Local energies for two electrons on a ring of eight sites

The bonds ⟨ij⟩ are 1–2, 1–8, 2–3, 3–4, 4–5, 5–6, 6–7, 7–8. An up and a down electron hop with amplitude −t, and have energy U on the same site and V on bonded sites. Enclose the lowest eigenvalue E₀ for
  (a) t = 2; U = −2; V = 3
  (b) t = 1; U = 2; V = 2
  (c) t = 1; U = −4; V = 2

Bounds are rounded outwards (lower ones down, upper ones up). Percentages come from the rounded numbers as printed.

(a) Let ψ depend on the particles' sites, in the order named. No off-diagonal element is positive, so by Perron–Frobenius some ground state is nonnegative and has every symmetry. Up to the site permutations (1 2 3 4 5 6 7 8) and (1 3)(4 8)(5 7), and exchanging the electrons, the amplitudes (with their weights) are ψ₁ on [1,1] (8), ψ₂ on [1,2] (16), ψ₃ on [1,3] (16), ψ₄ on [1,4] (16), ψ₅ on [1,5] (8). The weight w counts the configurations that share an amplitude. H is symmetric for the squared norm Σ wψ², and ⟨H⟩ = Σ wψ(Hψ)/Σ wψ². On the amplitudes, H acts as
  (Hψ)₁ = −2ψ₁ − 8ψ₂
  (Hψ)₂ = −4ψ₁ + 3ψ₂ − 4ψ₃
  (Hψ)₃ = −4ψ₂ − 4ψ₄
  (Hψ)₄ = −4ψ₃ − 4ψ₅
  (Hψ)₅ = −8ψ₄
The row sums are −10, −5, −8, −8, −8, so E₀ ≥ −10 (Gershgorin).

For any positive ψ, the lowest level is a weighted average of the entry-by-entry ratios Hψ/ψ, as the overlap of ψ with that nonnegative ground state shows. So the least ratio is a lower bound (Barta), while ⟨H⟩ is an upper bound. ψ = (3, 2, 2, 2, 2) gives Hψ = (−22, −14, −16, −16, −16), with ratios of about −7.33, −7, −8, −8, −8. The least gives E₀ ≥ −8, and ⟨H⟩ = (−528 − 448 − 512 − 512 − 256)/(72 + 64 + 64 + 64 + 32) = −282/37 ≤ −7.6216.

ψ = (17, 12, 15, 17, 18) gives Hψ = (−130, −92, −116, −132, −136), with ratios of about −7.65, −7.67, −7.73, −7.76, −7.56. The least gives E₀ ≥ −132/17 ≥ −7.7648, and ⟨H⟩ = (−17680 − 17664 − 27840 − 35904 − 19584)/(2312 + 2304 + 3600 + 4624 + 2592) ≤ −7.6899.

ψ = (73, 52, 66, 75, 78) gives Hψ = (−562, −400, −508, −576, −600), with ratios of about −7.70, −7.69, −7.70, −7.68, −7.69. The least gives E₀ ≥ −562/73 ≥ −7.6987, and ⟨H⟩ = (−328208 − 332800 − 536448 − 691200 − 374400)/(42632 + 43264 + 69696 + 90000 + 48672) ≤ −7.6905.

Hence −7.6987 ≤ E₀ ≤ −7.6905, a gap of 0.14% of the trial energy's depth below the best unsymmetrized configuration (at −2). Numerically (uncertified) E₀ ≈ −7.69058, so the lower bound has over 99% of the slack.

(b) Now
  (Hψ)₁ = 2ψ₁ − 4ψ₂
  (Hψ)₂ = −2ψ₁ + 2ψ₂ − 2ψ₃
  (Hψ)₃ = −2ψ₂ − 2ψ₄
  (Hψ)₄ = −2ψ₃ − 2ψ₅
  (Hψ)₅ = −4ψ₄
The row sums are −2, −2, −4, −4, −4, so E₀ ≥ −4.

ψ = (4, 5, 10, 13, 14) gives Hψ = (−12, −18, −36, −48, −52), with ratios of about −3, −3.6, −3.6, −3.69, −3.71. The least gives E₀ ≥ −26/7 ≥ −3.7143, and ⟨H⟩ = (−384 − 1440 − 5760 − 9984 − 5824)/(128 + 400 + 1600 + 2704 + 1568) = −3.655.

ψ = (17, 23, 48, 65, 71) gives Hψ = (−58, −84, −176, −238, −260), with ratios of about −3.41, −3.65, −3.67, −3.66, −3.66. The least gives E₀ ≥ −11/3 ≥ −3.6667, and ⟨H⟩ = (−7888 − 30912 − 135168 − 247520 − 147680)/(2312 + 8464 + 36864 + 67600 + 40328) ≤ −3.6586.

Hence −3.6667 ≤ E₀ ≤ −3.6586, a gap of 0.22% of the trial energy's depth below the best unsymmetrized configuration (at 0). Numerically E₀ ≈ −3.65888, so the lower bound has 97% of the slack.

(c) Now
  (Hψ)₁ = −4ψ₁ − 4ψ₂
  (Hψ)₂ = −2ψ₁ + 2ψ₂ − 2ψ₃
  (Hψ)₃ = −2ψ₂ − 2ψ₄
  (Hψ)₄ = −2ψ₃ − 2ψ₅
  (Hψ)₅ = −4ψ₄
The row sums are −8, −2, −4, −4, −4, so E₀ ≥ −8.

ψ = (5, 2, 2, 2, 2) gives Hψ = (−28, −10, −8, −8, −8), with ratios −5.6, −5, −4, −4, −4. The least gives E₀ ≥ −28/5 = −5.6, and ⟨H⟩ = (−1120 − 320 − 256 − 256 − 128)/(200 + 64 + 64 + 64 + 32) = −260/53 ≤ −4.9056.

ψ = (9, 3, 2, 2, 2) gives Hψ = (−48, −16, −10, −8, −8), with ratios of about −5.33, −5.33, −5, −4, −4. The least gives E₀ ≥ −16/3 ≥ −5.3334, and ⟨H⟩ = (−3456 − 768 − 320 − 256 − 128)/(648 + 144 + 64 + 64 + 32) = −88/17 ≤ −5.1764.

ψ = (69, 22, 11, 7, 6) gives Hψ = (−364, −116, −58, −34, −28), with ratios of about −5.28, −5.27, −5.27, −4.86, −4.67. The least gives E₀ ≥ −364/69 ≥ −5.2754, and ⟨H⟩ = (−200928 − 40832 − 10208 − 3808 − 1344)/(38088 + 7744 + 1936 + 784 + 288) = −6428/1221 ≤ −5.2645.

Hence −5.2754 ≤ E₀ ≤ −5.2645, a gap of 0.86% of the trial energy's depth below the best unsymmetrized configuration (at −4). Numerically E₀ ≈ −5.2669, so the lower bound has 78% of the slack.